Rydberg blockade on an 11-site fragment of the face-centred cubic lattice, at detuning Δ = 0

Among 11 atoms, the blockaded pairs are 1–2, 1–3, 1–4, 2–3, 2–4, 3–4, 3–6, 3–7, 4–7, 4–8, 5–6, 5–9, 5–10, 6–7, 6–9, 6–10, 7–8, 7–10, 7–11, 8–11, 9–10, 10–11. No such pair may be doubly excited. In units of half the Rabi frequency, H = −Σ σˣᵢ − Δk on the allowed configurations, where k counts excited atoms and Δ = 0. Bound the lowest energy E₀.

Bounds, including those on Hψ/ψ, ⟨k⟩ and the cliques' levels, are rounded outwards (lower ones down, upper ones up). Widths come from the printed bounds.

Keeping the blockade only inside the cliques {1,2,3,4}, {5,6,9,10}, {7,8,11} enlarges the space, which can only lower the energy. Each clique is then a superatom whose drive grows as √size, with lowest level −√4 = −2 and −√3 > −1.733, so E₀ ≥ −2×2 − 1.733 = −5.733.

Off-diagonal elements are ≤ 0, so E₀ ≥ min Hψ/ψ for any ψ > 0 (Barta). The N(k) configurations with k excitations leave at most F(k) atoms free to be excited. Take ψ = 0.53ᵏ. Then Hψ/ψ (last column) is lowest for an excited set that leaves the most free:
k | N | such a set | its free atoms | F | −k/0.53 − 0.53F ≥
0 | 1 | {} | {1…11} | 11 | −5.83
1 | 11 | {1} | {5…11} | 7 | −5.6
2 | 33 | {1,8} | {5,6,9,10} | 4 | −5.9
3 | 26 | {1,5,7} | {} | 0 | −5.67
So this ψ gives E₀ ≥ −5.90. From above, ψ = 0.5ᵏ weights the rows by N×0.25ᵏ ≈ 1, 2.75, 2.06, 0.406. The unrounded weights give ⟨k⟩ ≥ 1.301, so E₀ ≤ −(2/0.5)⟨k⟩ ≤ −5.20.

Now let ψ be any function of k. Barta gives E₀ ≥ −5.75 if every ratio r(k) = ψ(k+1)/ψ(k) has F(k)r(k) ≤ 5.75 − k/r(k−1). Rounding each down:
  r(0) = 5.75/11 → 0.522
  r(1) = (5.75 − 1/0.522)/7 → 0.547
  r(2) = (5.75 − 2/0.547)/4 → 0.523
and finally 5.75 − 3/0.523 ≈ 0.014 ≥ 0. This is a tridiagonal eigenproblem with squared off-diagonals (k+1)F(k) = 11, 14, 12. Rayleigh's upper bound replaces F(k) by its mean (k+1)N(k+1)/N(k), giving 11, 2²×33/11 ≈ 12.0, 3²×26/33 ≈ 7.09.

Or each excited atom brings its own factor:
atoms | neighbours | factor | true occupation ≈
1, 2, 5, 9 | 1: {2,3,4} | 0.5 | 0.17
8, 11 | 8: {4,7,11} | 0.58 | 0.19
3, 6 | 3: {1,2,4,6,7} | 0.5 | 0.08
4, 10 | 4: {1,2,3,7,8} | 0.5 | 0.06
7 | 7: {3,4,6,8,10,11} | 0.58 | 0.06
Of the 71 configurations, none is worse than the first of these three:
  none excited, all free: −8×0.5 − 3×0.58 ≥ −5.740
  {1} excited, {5…11} free: −1/0.5 − 4×0.5 − 3×0.58 ≥ −5.740
  {1,5} excited, {7,8,11} free: −2/0.5 − 3×0.58 ≥ −5.740
So E₀ ≥ −5.740, against −5.90 with one factor.

Barta's and Rayleigh's bounds, each optimized separately, with parameters counted after symmetry and widths relative to the 5.2996 that driving provably gains:
  ψ(k), from the two tridiagonal eigenvalues (3 parameters): [−5.7446, −5.2178], 9.9%
  a factor per excited atom (5 parameters): [−5.7321, −5.2887], 8.4%
  × a function of k (7 parameters): [−5.5317, −5.2915], 4.5%
  × a factor per free atom (11 parameters): [−5.3332, −5.2994], 0.64%
  × second-neighbour pair factors (16 parameters): [−5.3214, −5.2995], 0.41%
  eigenvector (all 71 configurations): [−5.2997, −5.2996]

Eigenvectors also give E₀ ≥ −4.9638 at Δ = −0.25 and −5.663 at 0.25. By concavity in Δ, the ground state's ⟨k⟩ lies between 4(5.2996 − 4.9638) = 1.3432 and 4(5.663 − 5.2996) = 1.4536.